How many s, p, d and f electrons does U⁶⁷⁺ have?

U⁶⁷⁺ (manganese-like uranium) has 25 electrons and a fixed nucleus, with H = Σᵢ(−½∇ᵢ² − 92/rᵢ) + W (continuum, nonrelativistic, atomic units), where W sums 1/rᵢⱼ over 300 pairs. Let n count the electrons with orbital angular momentum l. Bound ⟨n⟩ in an exact ground state, of energy E.

Bounds are rounded outwards (lower ones down, upper ones up). The gap and percentages come from the printed numbers.

The Hartree–Fock determinant [Ar] 3d⁷ ⁴F gives E ≤ −21269. So for any number t, a lower bound L on H + tn gives, in the ground state, t⟨n⟩ ≥ L − E ≥ L + 21269. Smearing the 25 electrons to Gaussians of width s lowers their repulsion, and their difference from a screening charge (charges q shaped like exp(−r²/a²)) has a positive Coulomb energy. Dropping that square gives Onsager's inequality W ≥ Σᵢu(rᵢ) − D, with u(r) = maxₛ[Σq erf(r/√(a² + s²))/r − 1/(√(2π)s)] and D = ΣΣqq′/√(π(a² + a′²)). That leaves independent electrons, whose lowest levels we add up. At t = 0, (q, a) = (1.5, 0.015), (5.4, 0.042), (7.8, 0.097), (10.3, 0.15) gives D ≤ 2684.33 (the unrounded sum of self-energies near 59.8, 277, 250, 282 and cross terms near 205, 135, 116, 450, 403, 507). At a few radii, with one term for each Gaussian and the smeared electron's self-energy last, adding the terms as rounded:

r | best s | u(r) | screened charge 92 − ru
0.01 | 0.011 | 83 + 138 + 90 + 77 − 36 = 352 | 88.5
0.02 | 0.014 | 62 + 129 + 89 + 77 − 28 = 329 | 85.4
0.05 | 0.023 | 29.7 + 92.9 + 81.4 + 73.9 − 17.3 = 260.6 | 79.0
0.1 | 0.039 | 15.0 + 53.3 + 64.3 + 65.8 − 10.2 = 188.2 | 73.2
0.2 | 0.074 | 7.5 + 27.0 + 38.2 + 46.8 − 5.4 = 114.1 | 69.2

Lower bounds on the filled levels of −½∇² − 92/r + u are 1s² −3896.00, 2s² −820.08, 2p⁶ −802.15, 3s² −318.97, 3p⁶ −310.75, 3d⁷ −295.91, so E ≥ −18818.87 − 2684.33 ≥ −21504. That gap, 235 or 1.1% of the upper bound's size, gets divided by t, so t can't be small, while a large t distorts the atom.

The term tn shifts every level of one l by t, so t > 0 bounds the count from below and t < 0 from above. Each time the screening is refitted and the levels are refilled. An l that the determinant leaves empty is only lowered. The table has the best t of a round series, and, if that gives information, a smaller and a larger one.

l | t | L | count
s | 200 | −20657 | ≥ 3.0
s | 500 | −19457 | ≥ 3.6
s | 1000 | −18272 | ≥ 2.9
s | −70 | −21924 | ≤ 9.4
s | −150 | −22444 | ≤ 7.9
s | −300 | −24008 | ≤ 9.2
p | 70 | −20828 | ≥ 6.3
p | 150 | −20122 | ≥ 7.6
p | 300 | −19217 | ≥ 6.8
p | −70 | −22344 | ≤ 15.4
p | −150 | −23381 | ≤ 14.1
p | −300 | −26308 | ≤ 16.8
d | 70 | −21014 | ≥ 3.6
d | 150 | −20544 | ≥ 4.8
d | 300 | −20544 | ≥ 2.4
d | −70 | −22159 | ≤ 12.8
d | −150 | −22959 | ≤ 11.3
d | −300 | −25169 | ≤ 13.0
f | −70 | −21504 | ≤ 3.4
f | −150 | −21512 | ≤ 1.7
f | −300 | −23524 | ≤ 7.6

With the s levels raised by 500, (q, a) = (1.6, 0.016), (4.7, 0.042), (8.9, 0.092), (9.7, 0.15) gives D ≤ 2694.89 and, per electron, the lower bounds 1s² −3397.08, 2p⁶ −801.34, 2s² −319.15, 3p⁶ −310.53, 3d⁹ −295.35, so H + tn ≥ −16761.83 − 2694.89 ≥ −19457. Compared with t = 0, the filling has 2 more in 3d, with 2 fewer in 3s. Hence the s count is ≥ (−19457 + 21269)/500 ≥ 3.6.

With the p levels raised by 150, (q, a) = (1.6, 0.016), (5.9, 0.046), (12.9, 0.11), (4.5, 0.22) gives D ≤ 2590.93 and, per electron, the lower bounds 1s² −3904.22, 2s² −824.12, 2p⁶ −656.60, 3s² −321.69, 3d¹⁰ −298.86, 4s² −169.30, 3p −163.62, so H + tn ≥ −17530.48 − 2590.93 ≥ −20122. Compared with t = 0, the filling has 3 more in 3d and 2 more in 4s, with 5 fewer in 3p. Hence the p count is ≥ (−20122 + 21269)/150 ≥ 7.6.

With the d levels lowered by 150, (q, a) = (1.6, 0.016), (5.1, 0.044), (11, 0.1), (7.2, 0.16) gives D ≤ 2688.00 and, per electron, the lower bounds 1s² −3898.95, 2s² −819.39, 2p⁶ −801.76, 3d¹⁰ −445.33, 3s² −318.86, 3p³ −310.60, so H + tn ≥ −20270.06 − 2688.00 ≥ −22959. Compared with t = 0, the filling has 3 more in 3d, with 3 fewer in 3p. Hence the d count is ≤ (−22959 + 21269)/(−150) ≤ 11.3.

Taking the best rows, and that each count lies between 0 and 25:

l | determinant | certified
s | 2 + 2 + 2 | 3.6 to 7.9
p | 6 + 6 | 7.6 to 14.1
d | 7 | 4.8 to 11.3
f | 0 | 0.0 to 1.7

The lower bounds account for 16.0 of the 25 electrons, or 64%. The table shows a positive mean count for s, p and d, and leaves that open for f.